Ten spin-½ bosons on Haldane's sphere at 2l = 8 with V₀ and V₁ repulsion, total spin 4

N = 10 spin-½ bosons share the 9 orbitals of one Landau level on a sphere, a finite shell with l = 4. That is the value 2l = N − 2 of the Moore–Read ν = 1 state. With n_m the number of pairs of angular momentum 2l − m (spin triplets for even m, singlets otherwise), and Haldane's pseudopotentials V_m as coefficients,
H = n₀ + 0.5 n₁.
Bound the lowest energy E with total spin S = 4.

Bounds are rounded outwards (lower ones down, upper ones up), and the certificate's constant down. Gaps come from the printed numbers, and the shares of the excess are rounded to sum to 100%.

The 9 numbers n_m ≥ 0 sum to 45, of which S(S + 1)/2 + 3N(N − 2)/8 = 40 are triplets. Spread evenly over the pair states they give 16.15, the mean energy of all 175,032 states with S = S_z = 4. The best S = 4 vector in 7,950 occupation states (1 s) gives E ≤ 6.82. Gaps to the upper bound are given as shares of the 9.33 gained below that mean.

Minimizing ⟨H⟩ over mean n_m, under conditions that every state obeys, bounds E from below. The rank-k density multipole has the square G_k = 10 + 2 Σ R_k(m) n_m ≥ 0, where the 6j symbol in R_k(m) = 9(−1)^m{4 4 8−m; 4 4 k} makes it a polynomial in x = (8 − m)(9 − m)/40 − 1: R₁ = x, R₂ = (120 x² + 3 x − 40)/77. The spin density gives G′_k = 30 + 2 (Σ_triplet − 3 Σ_singlet) R_k n_m ≥ 0.
The G_k with k ≤ 1 leave the bound at the trivial 0.
With G₁ and G₂ alone, the minimum 3.82 has n₀ = 310/81, n₂ = 845/27, n₇ = 5 and n₈ = 395/81, where R₂ ≈ 0.509, −0.514, 0.850, 1.000 and G₁ = G₂ = 0.
With G₁, …, G₃ alone, the minimum 5.01 has n₀ ≈ 5.01, n₂ ≈ 27.40, n₅ ≈ 3.28, n₆ ≈ 7.58 and n₇ ≈ 1.72, where R₃ ≈ 0.255, −0.155, 0.248, −0.217, −0.700 and G₁ = G₂ = G₃ = 0.
Each row gives the bound, and the multipole that its minimum violates most (relative to its constant term), both from unrounded n_m.
conditions | E ≥ | gap | worst multipole | time
G_k, k ≤ 1 | 0.00 | 73% | G₂ = −28 | <1 ms
G_k, k ≤ 2 | 3.82 | 32% | G₃ = −14 | <1 ms
G_k, k ≤ 3 | 5.01 | 19% | all ≥ 0 | <1 ms
all G_k, G′_k | 5.01 | 19% | all ≥ 0 | 3 ms

A rounded certificate for the full linear program subtracts
0.288 G₁ + 0.243 G₂ + 0.087 G₃ − 0.007 (triplets − 40)
from H, leaving the constant −6.4600 and pair energies ≥ 0.2544. So E ≥ 45·0.2544 − 6.4600 ≥ 4.98. The best trial state's excess of 1.84 over that sits, by unrounded values, in G₃ (41%), G₂ (27%), n₁ (14%), n₄ (11%) and n₃ (4%), with the other 3% in smaller terms. The unrounded certificate, which isn't printed, proves the stronger 5.01.

In all, 5.01 ≤ E ≤ 6.82, with the lower bound from the unrounded certificate.

The mean n_m at each optimum, and the structure factor from all the unrounded n_m (uncertified):
m | x | spread evenly | linear program | best trial
0 | 0.80 | 15.11 | 5.01 | 6.27
1 | 0.40 | 2.08 | 0 | 1.09
2 | 0.05 | 11.56 | 27.40 | 20.22
3 | −0.25 | 1.53 | 0 | 1.82
4 | −0.50 | 8.00 | 0 | 6.66
5 | −0.70 | 0.97 | 3.28 | 1.32
6 | −0.85 | 4.44 | 7.58 | 5.93
7 | −0.95 | 0.42 | 1.72 | 0.78
8 | −1.00 | 0.89 | 0 | 0.93
G_k/10 for k = 1, …, 8, linear program: 0, 0, 0, 2.71, 4.11, 1.46, 1.48, 1.36.
Best trial: 0.01, 0.20, 0.85, 2.25, 2.58, 1.78, 1.71, 1.74.

The same conditions, spin by spin:
S | E ≥ | E ≤
0 | 5.39 | 7.54
1 | 5.34 | 7.39
2 | 5.23 | 7.34
3 | 5.09 | 7.13
4 | 5.01 | 6.82
5 | 5.00 | 6.42
No spin is excluded for the ground state. A Zeeman term −B S_z forces S = 5 when B > 1.41.